A moment bootstrap for the Hubbard model on a two-dimensional net with 10-rings and four sites per cell at n = 1

Spin-½ electrons move on an infinite two-dimensional lattice with sites A, B, C and D in each cell. Each cell's bonds, with the far end's cell offset in brackets, are of three types:
  α: A–B, B–C
  β: B–D, B–D(0,1)
  γ: A–C(1,1)
Coordination numbers are 2 for A, C and D, and 4 for B.

  H = −Σ_bonds t T_ij + Σ_sites (U/2) q_i²,

with T_ij = Σ_σ (c†_iσ c_jσ + h.c.) and q_i = n_i − 1. Here t = 1 and U = 10. There is n = 1 electron per site, and e is the ground-state energy per site. Which families of operators raise the lower bound on e most?

Bounds on e are rounded outwards (lower ones down, upper ones up). Gaps and percentages come from the rounded bounds.

For any operators O_a, the matrix ⟨O_a† O_b⟩ is positive semidefinite. The expectation values (moments) of a ground state averaged over the symmetries of H, particle–hole included, obey this. So the least energy of all symmetric moments that do, and that have the given density, is a lower bound, which a sum of squares certifies. Sites are named by position, so B10 is site B of cell (1,0). The equations of motion
  [c↑(A00), H] = 10(n↓(A00) − ½) c↑(A00) − [c↑(B00) + c↑(C11)],
  [c↑(B00), H] = −[c↑(A00) + c↑(C00) + c↑(D00) + c↑(D01)] + 10(n↓(B00) − ½) c↑(B00),
  [c↑(D01), H] = −[c↑(B00) + c↑(B01)] + 10(n↓(D01) − ½) c↑(D01)
suggest which O to try.

Positive density matrices on single bonds, kept throughout, give e ≥ −1.0356. At that optimum the amplitudes g = ⟨c†_i↑ c_j↑⟩ around site B have Σg² = 4 × 0.3536² ≈ 0.500, above Pauli's limit ⟨n↑⟩(1 − ⟨n↑⟩) = 0.500 × 0.500 ≈ 0.250. Operators are taken from windows: those of radius 0 to 3, counted in bonds, around the sites A00 C11 hold 2, 4, 10 and 16 sites. Taking as O every c_i and c†_i in the largest window gives −0.9151. That optimum has Σg² = 4 × 0.250² ≈ 0.250. The site is empty, spin up, spin down or doubly occupied with probabilities 0.033, 0.467, 0.467 and 0.033, for which Cauchy–Schwarz allows 0.467(√0.033 + √0.033)² ≈ 0.062, so no state has these moments. Adding b_iσ = (2n_i,−σ − 1)c_iσ gives −0.4344. With windows of radius 0, 1, 2 and 3 this bound is −1.0356, −0.7778, −0.4819 and −0.4344.

Upper bounds come from trial states. Uncorrelated sites, filled at random so as to minimize just the on-site terms, have energy 0. A Hartree–Fock state in a doubled cell (local spins up to 0.48, hardly any net spin) gives e ≤ −0.2455. Separate strips holding 14/15 of the bonds, in matrix-product states of bond dimension 120, give e ≤ −0.2867. A gap is the distance from a lower bound to −0.2867, relative to the energy 0.2867 gained over the uncorrelated sites.

Each round now tries every remaining family and keeps the best. One-site operators fill the window of radius 3, and the others that of radius 2, which has 9 bonds. Here a pair i, j is a bond; l is two bonds from i; S is the spin. Adjoints and all spin components are included. The 4-site ρ is the density matrix of the sites A00 B00 D00 C11. A ground state also has ⟨[H, O]⟩ = 0, which is tried for number-conserving O of low degree whose equation needs no new moments. Each entry is the rise of the rounded lower bound, in percent of the distance 0.1477 from −0.4344 to the upper bound, and 0 stands for anything under 0.05.
family | new moments at first | round 1 | round 2 | round 3 | round 4 | round 5 | round 6
{n_i, n_i², S_i, c†_i c_j} | 164 | 0 | 0 | 0.1 | 0.1 | 0.1 | 0.1
{c_i c_i, c_i c_j} | 54 | 0 | 0 | 0 | 0 | 0.1 | 0.2
q_i c_j | 90 | 14.2 | 0.7 | 0.5 | 0.5 | 0.9 | 2.5
S_i c_j | 108 | 45.4 | kept | kept | kept | kept | kept
c†_i c_j c_j | 88 | 2.2 | 0.7 | 0.4 | 0.5 | 1.0 | kept
S_i S_j | 35 | 0 | 0 | 0 | 0 | 0 | 0
q_i c_l | 151 | 0.2 | 0.3 | 0.1 | 0.1 | 0.1 | 0.2
S_i c_l | 211 | 9.5 | 13.3 | kept | kept | kept | kept
S_i S_l | 75 | 0 | 0 | 0 | 0 | 0 | 0
4-site ρ | 456 | 15.2 | 4.5 | 0.9 | 1.6 | kept | kept
⟨[H, O]⟩ = 0 | 0 | 0 | 0.2 | 1.6 | kept | kept | kept
Once c†_i c_j c_j is in, the gain from q_i c_j grows from 0.9% to 2.5%. Most of what q_i c_j offered in round 1 is also supplied by S_i c_j. Most of what 4-site ρ offered in round 1 is also supplied by S_i c_j.

In the ladder each row adds to those above it. The last columns are some uncertified means at one optimum. Sums and limits use their unrounded values.
added | moments | largest matrix | seconds for this solve alone | lower bound | gap | q_i² on A and C | T_ij on α | T_ij on β | S_i·S_j on α | S_i·S_j on β | Σg² | its Cauchy–Schwarz limit
bonds only | 21 | 4 | <0.1 | −1.0356 | 261% | 0.146 | 1.414 | 1.414 | −0.640 | −0.640 | 0.500 | 0.125
c_i | 35 | 16 | <0.1 | −0.9151 | 219% | 0.067 | 1.000 | 1.000 | −0.700 | −0.700 | 0.250 | 0.062
b_i | 72 | 32 | <0.1 | −0.4344 | 52% | 0.057 | 0.599 | 0.609 | −0.537 | −0.540 | 0.091 | 0.093
S_i c_j | 180 | 50 | <0.1 | −0.3674 | 28% | 0.057 | 0.499 | 0.591 | −0.318 | −0.357 | 0.075 | 0.095
S_i c_l | 460 | 78 | 0.3 | −0.3478 | 21% | 0.056 | 0.462 | 0.550 | −0.282 | −0.320 | 0.064 | 0.090
⟨[H, O]⟩ = 0 | 460 | 78 | 0.3 | −0.3455 | 21% | 0.056 | 0.449 | 0.536 | −0.271 | −0.328 | 0.061 | 0.086
4-site ρ | 879 | 78 | 1 | −0.3431 | 20% | 0.055 | 0.448 | 0.524 | −0.268 | −0.336 | 0.059 | 0.084
c†_i c_j c_j | 1016 | 96 | 1 | −0.3416 | 19% | 0.055 | 0.444 | 0.510 | −0.270 | −0.338 | 0.057 | 0.081
q_i c_j | 1173 | 114 | 2 | −0.3379 | 18% | 0.054 | 0.439 | 0.523 | −0.271 | −0.343 | 0.058 | 0.083
all the others at once | 1922 | 142 | 4 | −0.3367 | 17% | 0.055 | 0.441 | 0.521 | −0.271 | −0.344 | 0.058 | 0.083
A spin with four neighbours has Σ_j S_i·S_j ≥ −1.5. In the row 'S_i c_j', site B holds a spin with probability 0.894, which allows −1.341, yet the sum is −1.350. The later rows respect this to 0.01 at that site.

From the bound −0.3379 after round 6, leaving out c_i costs 0.0705; b_i costs 0.0664; S_i c_j costs 0.0317; S_i c_l costs 0.0106; ⟨[H, O]⟩ = 0 costs 0.0048; c†_i c_j c_j costs 0.0039; q_i c_j costs 0.0037; 4-site ρ costs 0.0024.

The gap 0.0500 of the best bound splits among the terms of H by the difference of their uncertified means:
term | coefficient per site | mean in the bound | in the best trial state | part of the gap
q_i² on A and C | 2.5 | 0.055 | 0.049 | −0.015
q_i² on B | 1.25 | 0.091 | 0.074 | −0.021
q_i² on D | 1.25 | 0.047 | 0.040 | −0.009
T_ij on α bonds | −0.5 | 0.441 | 0.383 | 0.029
T_ij on β bonds | −0.5 | 0.521 | 0.409 | 0.056
T_ij on γ bonds | −0.25 | 0.659 | 0.620 | 0.010

Result: −0.3367 ≤ e ≤ −0.2867, a gap of 17%. The best mean-field energy found, −0.2455, is too high by 0.0412 to 0.0912.